Two-sided bounds for a Dirac particle in a hollow Gaussian well

In the continuum in three dimensions (ħ = c = 1, unit mass), the radial Dirac equations are G′ + κG/r = (1 + E − V)F and F′ − κF/r = (1 − E + V)G, with V = −0.3r²e^(−0.08r²). Bound the lowest level above −1 for κ = −1 (1s1/2), κ = −2 (2p3/2) and κ = 1 (2p1/2). Errors are relative to the binding energy 1 − E.

Bounds are rounded outwards (lower ones down, upper ones up). Errors come from the printed numbers.

Eliminating F shows that Q = ∫[(G′ + κG/r)²/(1 + E − V) + (1 − E + V)G²] dr vanishes on an eigenfunction. Its denominator is positive for E > −1, as V ≤ 0. Completing the square with any guess y(r) for −F/G gives Q ≥ ∫(1 + y²)(L − E)G² dr, where L = V + (1 − y² + y′ − 2κy/r)/(1 + y²). So E ≥ inf L. Since Q falls as E rises, any G with Q < 0 at a trial energy under 1 puts a level below it (Talman's minimax). Averages are taken in G². From a simple start, and with coefficients from convex optimization, each step adds the term that does best and can be rounded and proved in interval arithmetic, with near ties going to the shorter formula. A few of the others, picked by rank, are compared with it, using unrounded and uncertified optima. The tables give L at a few radii, the lower bound's error, and the time to round and prove it. Errors are measured from the middle of a validated node count's interval.

Take κ = −1 (1s1/2).
1. With y = 0.1, L = V + (0.99 + 0.2/r)/1.01 ≥ −0.35, tightest at r ≈ 3.6.
2. Adding r e^(−0.5r) removes 80% of the error. That gain would be 73% as large with r/(4 + r²) and 5.9% with r/(25 + r²). With y = 1.13 − 1.67r e^(−0.5r), y′ + 2y/r = 2.26/r + 0.835(r − 6)e^(−0.5r) and L ≥ −0.127, tightest at r ≈ 3.3 and ∞.
3. Adding r/(100 + r²) removes 79% of the error. That gain would be 99.9% as large with r e^(−0.1r) and 27% with r e^(−2r). With y = 0.3 − 1.18r e^(−0.5r) + 16.8r/(100 + r²), y′ + 2y/r = 0.6/r + 0.59(r − 6)e^(−0.5r) + 16.8(300 + r²)/(100 + r²)² and L ≥ −0.082, tightest at r ≈ 4.2.
A node count gives −0.0702 < E < −0.0701.
step | L(1) | L(2.7) | L(3.6) | L(4.6) | L(6) | error | time
1 | 0.90 | −0.17 | −0.34 | −0.14 | 0.41 | 26% | 10 ms
2 | 0.427 | −0.101 | −0.124 | −0.066 | 0.093 | 5.3% | 0.1 s
3 | −0.047 | −0.077 | −0.075 | −0.077 | 0.025 | 1.1% | 0.2 s
G = r e^(−0.41r) has ⟨V⟩ ≈ −0.8958 and ⟨0.41²/(1.19 − V)⟩ ≈ 0.0847, whose sum is below −0.81, so E ≤ 0.19 (24%). G = r^(5/2) e^(−0.843r) has ⟨V⟩ ≈ −1.06702 and ⟨(1.5/r − 0.843)²/(1.027 − V)⟩ ≈ 0.09383, whose sum is below −0.973, so E ≤ 0.027 (9.1%). The Schrödinger equation gives about −0.07312, rest mass included, which only the node count excludes.

Take κ = −2 (2p3/2).
1. With y = 0.3, L = V + (0.91 + 1.2/r)/1.09 ≥ −0.242, tightest at r ≈ 3.7.
2. Adding r e^(−0.5r) removes 73% of the error. That gain would be 70% as large with r/(4 + r²). With y = 1.06 − 1.4r e^(−0.5r), y′ + 4y/r = 4.24/r + (0.7r − 7)e^(−0.5r) and L ≥ −0.061, tightest at r ≈ 3.6 and ∞.
3. Adding r/(100 + r²) removes 79% of the error. That gain would be 99.6% as large with r e^(−0.1r). With y = 0.67 − 1.32r e^(−0.5r) + 10.43r/(100 + r²), y′ + 4y/r = 2.68/r + 0.66(r − 10)e^(−0.5r) + 10.43(500 + 3r²)/(100 + r²)² and L ≥ −0.007, tightest at r ≈ 2.4 and 4.0.
A node count gives 0.0073 < E < 0.0074.
step | L(2) | L(2.9) | L(3.8) | L(4.7) | L(6) | error | time
1 | 0.514 | −0.073 | −0.240 | −0.063 | 0.412 | 25% | 20 ms
2 | 0.187 | −0.017 | −0.059 | 0.015 | 0.212 | 6.9% | 0.1 s
3 | 0.001 | −0.002 | −0.006 | 0.008 | 0.118 | 1.4% | 0.2 s
G = r² e^(−0.64r) has ⟨V⟩ ≈ −1.00390 and ⟨0.64²/(1.19 − V)⟩ ≈ 0.19367, whose sum is below −0.81, so E ≤ 0.19 (18%). G = r² e^(−0.0844r²) has ⟨V⟩ ≈ −1.14292 and ⟨(0.1688r)²/(1.059 − V)⟩ ≈ 0.20181, whose sum is below −0.941, so E ≤ 0.059 (5.2%).

Take κ = 1 (2p1/2).
1. With y = −3.3/r + 0.74, y′ − 2y/r = 9.9/r² − 1.48/r and L ≥ −0.106, tightest at r ≈ 3.8.
2. Adding r/(100 + r²) removes 87% of the error. That gain would be 96% as large with r e^(−0.1r). With y = −1.4/r − 0.97 + 37.1r/(100 + r²), y′ − 2y/r = 4.2/r² + 1.94/r − 37.1(100 + 3r²)/(100 + r²)² and L ≥ −0.003, tightest at r ≈ 2.6 and 4.4.
3. Adding r e^(−r) removes 58% of the error. That gain would be 60% as large with e^(−0.5r). With y = −2.85/r − 0.8 + 39.1r/(100 + r²) + 1.726r e^(−r), y′ − 2y/r = 8.55/r² + 1.6/r − 39.1(100 + 3r²)/(100 + r²)² − 1.726(1 + r)e^(−r) and L ≥ 0.0056, tightest at r ≈ 2.9 and 4.5.
A node count gives 0.01195 < E < 0.01196.
step | L(2) | L(2.8) | L(3.8) | L(4.8) | L(6) | error | time
1 | 0.172 | 0.037 | −0.106 | 0.021 | 0.351 | 12% | 50 ms
2 | 0.027 | −0.001 | 0.004 | 0.005 | 0.097 | 1.5% | 0.2 s
3 | 0.0333 | 0.0061 | 0.0092 | 0.0071 | 0.0529 | 0.64% | 0.3 s
G = r² e^(−0.6r) has ⟨V⟩ ≈ −0.97705 and ⟨(3/r − 0.6)²/(1.231 − V)⟩ ≈ 0.20741, whose sum is below −0.769, so E ≤ 0.231 (22%). G = r² e^(−0.0753r²) has ⟨V⟩ ≈ −1.12103 and ⟨(3/r − 0.1506r)²/(1.087 − V)⟩ ≈ 0.20790, whose sum is below −0.913, so E ≤ 0.087 (7.6%).

Without the node counts, the best bounds above put E(−2) − E(−1) between −0.04 and 0.15, and E(1) − E(−2) between −0.06 and 0.10, which leaves the sign of this spin–orbit splitting open.